From D towards DQG, one inequality at a time: s-tetrazine (C₂H₂N₄), (6e, 6o)

The model geometry is planar D2h, with these bond lengths in Å: C1–N1, C1–N4, C2–N2, C2–N3 1.33; N1–N2, N3–N4 1.31; C1–H1, C2–H2 1.09. Angle: N2–N1–C1 117°. H is the Coulomb Hamiltonian of 6 electrons in the 6 natural orbitals of a ¹Ag CASSCF/cc-pVDZ solution, with 18 inner orbitals (6 ag, 3 b₃g, 5 b₁u, 4 b₂u) kept full. This finite model is defined by its integrals in double precision, and its lower bounds say nothing about the continuum.

Orbitals (D2h labels; main atomic weights):
1 (b₃u): π(C–N, N–N); N 2p 69%, C 2p 31%
2 (b₂g): π(C–N); C 2p 62%, N 2p 38%
3 (b₁g): π(N–N); N 2p 99%
4 (au): π*(N–N); N 2p 99%
5 (b₃u): π*(C–N); C 2p 69%, N 2p 31%
6 (b₂g): π*(C–N, N–N); N 2p 62%, C 2p 37%

The determinant Φ with occupations |222000⟩ lies at −294.6158 hartree. E is H's lowest singlet eigenvalue, in millihartree (mEh) from there, and −E will be called the correlation energy. Starting from the D lower bound, how much does each short violated inequality of type Q or G buy?

Energy bounds are rounded outwards (lower ones down, upper ones up). The gaps and percentages that follow come from the printed numbers.

⟨H⟩ is linear in the one- and two-electron density matrices (the moments), so its minimum under conditions that every state obeys is a lower bound, here certified in interval arithmetic. The minimizing moments are called the optimum. With annihilators a, occupations n = a†a and their total N, ⟨B†B⟩ ≥ 0 for any linear combination B of monomials aa (D), a†a† (Q) or a†a (G). The moments are spin-invariant, and obey the sum rules ⟨X(N − 6)⟩ = ⟨XS_z⟩ = 0 for X = 1 or a†a.

Full CI (52 ¹Ag functions) gives a state Ψ with the leading weights |222000⟩ 0.862, |211110⟩ 0.039, |220200⟩ 0.029, |202020⟩ 0.019, |121101⟩ 0.018, |112011⟩ 0.014 and occupations 1.951, 1.892, 1.871, 0.136, 0.104, 0.047. Ψ proves E ≤ −97.57 and is numerically exact, so a lower bound's gap to that is its own slack. D gives E ≥ −1598.9, a gap of 1539% of the correlation energy, and DQG gives E ≥ −113.08 (16%, in 0.1 s). Each step below finds a few monomials that expose a violation in the last optimum, imposes the condition on all their combinations (a small block of its matrix), and minimizes again. Progress is given as a share of the way from D to DQG. Moments are uncertified, and those of the D optimum include the occupations 2.704, 0.083, 2.912, 0.085, 0.211, 0.005.

Step 1. The optimum violates G on orbitals 1 [π(C–N, N–N)] and 3 [π(N–N)]. Take B₁ = a†₁↑a₃↓ and B₂ = a†₃↑a₁↓.
rounded mean of | Ψ | D
B₁†B₁ = (1−n₁↑)n₃↓ = n₃↓ − n₁↑n₃↓ | 0.014 | 0.106
B₂†B₂ = n₁↓(1−n₃↑) = n₁↓ − n₁↓n₃↑ | 0.054 | 0.002
B₁†B₂ = a†₃↓a₁↑a†₃↑a₁↓ = −a†₃↑a†₃↓a₁↓a₁↑ | −0.011 | 2.706
In the last column the cross term's size exceeds the Cauchy–Schwarz limit √(0.106×0.002) = 0.015. For B = B₁ − B₂, ⟨B†B⟩ = 0.106 + 0.002 − 2×2.706 = −5.304, against 0.090 in Ψ. Then E ≥ −1261.5, up by 337.4, and 23% of the way.

Step 2. The optimum violates G on orbitals 1 [π(C–N, N–N)] and 2 [π(C–N)]. Take B₁ = a†₂↑a₁↑ and B₂ = a†₂↓a₁↓.
rounded mean of | Ψ | after step 1
B₁†B₁ = n₁↑(1−n₂↑) = n₁↑ − n₁↑n₂↑ | 0.052 | −0.310
B₂†B₂ = n₁↓(1−n₂↓) = n₁↓ − n₁↓n₂↓ | 0.052 | −0.310
B₁†B₂ = a†₁↑a₂↑a†₂↓a₁↓ = −a†₁↑a†₂↓a₂↑a₁↓ | 0.007 | −0.722
The last column's −0.310 for B₁ is already impossible, and the cross term makes it worse. For B = B₁ + B₂, ⟨B†B⟩ = −0.310 − 0.310 − 2×0.722 = −2.064, against 0.118 in Ψ. Then E ≥ −1230.4, up by 31.1, and 25% of the way.

Step 3. The optimum violates G on orbital 1 [π(C–N, N–N)]. For B = a†₁↑a₁↓, B†B = (1−n₁↑)n₁↓ = n₁↓ − n₁↑n₁↓ has the mean 0.018 in Ψ, but −0.635 in that optimum. Then E ≥ −1205.6, up by 24.8, and 26% of the way.

Step 4. The optimum violates G on orbitals 1 [π(C–N, N–N)], 2 [π(C–N)], 3 [π(N–N)] and 4 [π*(N–N)]. Take B₁ = a†₄↓a₂↓ and B₂ = a†₃↑a₁↑.
rounded mean of | Ψ | after step 3
B₁†B₁ = n₂↓(1−n₄↓) = n₂↓ − n₂↓n₄↓ | 0.903 | 0.108
B₂†B₂ = n₁↑(1−n₃↑) = n₁↑ − n₁↑n₃↑ | 0.063 | −0.269
B₁†B₂ = a†₂↓a₄↓a†₃↑a₁↑ = −a†₂↓a†₃↑a₄↓a₁↑ | 0.001 | −0.919
The last column's −0.269 for B₂ is already impossible, and the cross term makes it worse. For B = B₁ + B₂, ⟨B†B⟩ = 0.108 − 0.269 − 2×0.919 = −1.999, against 0.968 in Ψ. Then E ≥ −1160.6, up by 45.0, and 29% of the way.

Step 5. The optimum violates G on orbitals 1 [π(C–N, N–N)] and 2 [π(C–N)]. For B = a†₁↑a₂↑, B†B = (1−n₁↑)n₂↑ = n₂↑ − n₁↑n₂↑ has the mean 0.023 in Ψ, but −0.505 in that optimum. Then E ≥ −1046.4, up by 114.2, and 37% of the way.

Step 6. The optimum violates G on orbitals 1 [π(C–N, N–N)] and 2 [π(C–N)]. Take B₁ = a†₂↓a₁↓ and B₂ = a†₁↑a₂↑.
rounded mean of | Ψ | after step 5
B₁†B₁ = n₁↓(1−n₂↓) = n₁↓ − n₁↓n₂↓ | 0.052 | 0.082
B₂†B₂ = (1−n₁↑)n₂↑ = n₂↑ − n₁↑n₂↑ | 0.023 | 0.000
B₁†B₂ = a†₁↓a₂↓a†₁↑a₂↑ = a†₁↑a†₁↓a₂↓a₂↑ | 0.010 | −0.652
In the last column B₂ has a mean square of about zero, which by Cauchy–Schwarz leaves no room for such a cross term. For B = B₁ + B₂, ⟨B†B⟩ = 0.082 + 0.000 − 2×0.652 = −1.222, against 0.095 in Ψ. Then E ≥ −1016.8, up by 29.6, and 39% of the way.

Step 7. The optimum violates G on orbitals 2 [π(C–N)] and 3 [π(N–N)]. Take B₁ = a†₂↑a₃↑ and B₂ = a†₃↓a₂↓.
rounded mean of | Ψ | after step 6
B₁†B₁ = (1−n₂↑)n₃↑ = n₃↑ − n₂↑n₃↑ | 0.045 | 0.321
B₂†B₂ = n₂↓(1−n₃↓) = n₂↓ − n₂↓n₃↓ | 0.056 | 0.064
B₁†B₂ = a†₃↑a₂↑a†₃↓a₂↓ = a†₃↑a†₃↓a₂↓a₂↑ | 0.014 | −0.774
In the last column the cross term's size exceeds the Cauchy–Schwarz limit √(0.321×0.064) = 0.143. For B = B₁ + B₂, ⟨B†B⟩ = 0.321 + 0.064 − 2×0.774 = −1.163, against 0.129 in Ψ. Then E ≥ −1010.9, up by 5.9, and 40% of the way.

Step 8. The optimum violates G on orbitals 1 [π(C–N, N–N)], 2 [π(C–N)], 3 [π(N–N)] and 4 [π*(N–N)]. Take B₁ = a†₂↑a₄↑ and B₂ = a†₃↓a₁↓.
rounded mean of | Ψ | after step 7
B₁†B₁ = (1−n₂↑)n₄↑ = n₄↑ − n₂↑n₄↑ | 0.024 | 0.303
B₂†B₂ = n₁↓(1−n₃↓) = n₁↓ − n₁↓n₃↓ | 0.063 | 0.082
B₁†B₂ = a†₄↑a₂↑a†₃↓a₁↓ = a†₃↓a†₄↑a₂↑a₁↓ | −0.001 | −0.838
In the last column the cross term's size exceeds the Cauchy–Schwarz limit √(0.303×0.082) = 0.158. For B = B₁ + B₂, ⟨B†B⟩ = 0.303 + 0.082 − 2×0.838 = −1.291, against 0.085 in Ψ. Then E ≥ −969.0, up by 41.9, and 42% of the way.

Step 9. The optimum violates Q on orbitals 1 [π(C–N, N–N)] and 3 [π(N–N)]. Take B₁ = a†₃↑a†₃↓ and B₂ = a†₁↑a†₁↓.
rounded mean of | Ψ | after step 8
B₁†B₁ = (1−n₃↑)(1−n₃↓) = 1 − n₃↑ − n₃↓ + n₃↑n₃↓ | 0.035 | 0.295
B₂†B₂ = (1−n₁↑)(1−n₁↓) = 1 − n₁↑ − n₁↓ + n₁↑n₁↓ | 0.007 | −0.045
B₁†B₂ = a₃↓a₃↑a†₁↑a†₁↓ = a†₁↑a†₁↓a₃↓a₃↑ | 0.011 | −0.555
The last column's −0.045 for B₂ is already impossible, and the cross term makes it worse. For B = B₁ + B₂, ⟨B†B⟩ = 0.295 − 0.045 − 2×0.555 = −0.860, against 0.064 in Ψ. Then E ≥ −938.8, up by 30.2, and 44% of the way.

Step 10. The optimum violates G on orbitals 1 [π(C–N, N–N)], 3 [π(N–N)] and 5 [π*(C–N)]. Take B₁ = a†₁↑a₃↑ and B₂ = a†₃↓a₅↓.
rounded mean of | Ψ | after step 9
B₁†B₁ = (1−n₁↑)n₃↑ = n₃↑ − n₁↑n₃↑ | 0.023 | 0.164
B₂†B₂ = (1−n₃↓)n₅↓ = n₅↓ − n₃↓n₅↓ | 0.022 | 0.125
B₁†B₂ = a†₃↑a₁↑a†₃↓a₅↓ = a†₃↑a†₃↓a₅↓a₁↑ | 0.001 | −0.834
In the last column the cross term's size exceeds the Cauchy–Schwarz limit √(0.164×0.125) = 0.143. For B = B₁ + B₂, ⟨B†B⟩ = 0.164 + 0.125 − 2×0.834 = −1.379, against 0.047 in Ψ. Then E ≥ −878.7, up by 60.1, and 48% of the way.

Some later steps, taken in the same way:
step | type | the block's lowest eigenvalue | E ≥ | of the way | gap over −E
15 | Q | −0.34 | −688.6 | 61% | 606%
20 | G | −0.30 | −604.3 | 67% | 519%
30 | G | −0.21 | −525.5 | 72% | 439%
40 | G | −0.11 | −435.0 | 78% | 346%

At step 10, withdrawing the block of step 1, 2, 3, 4, 5, 6, 7, 8, 9 or 10 would cost under 0.1, 18.6, 7.0, 89.6, under 0.1, 58.9, 0.1, 32.0, 62.1 or 60.1 mEh. After step 40, the whole matrices still have an eigenvalue of −0.29 in Q and −0.90 in G.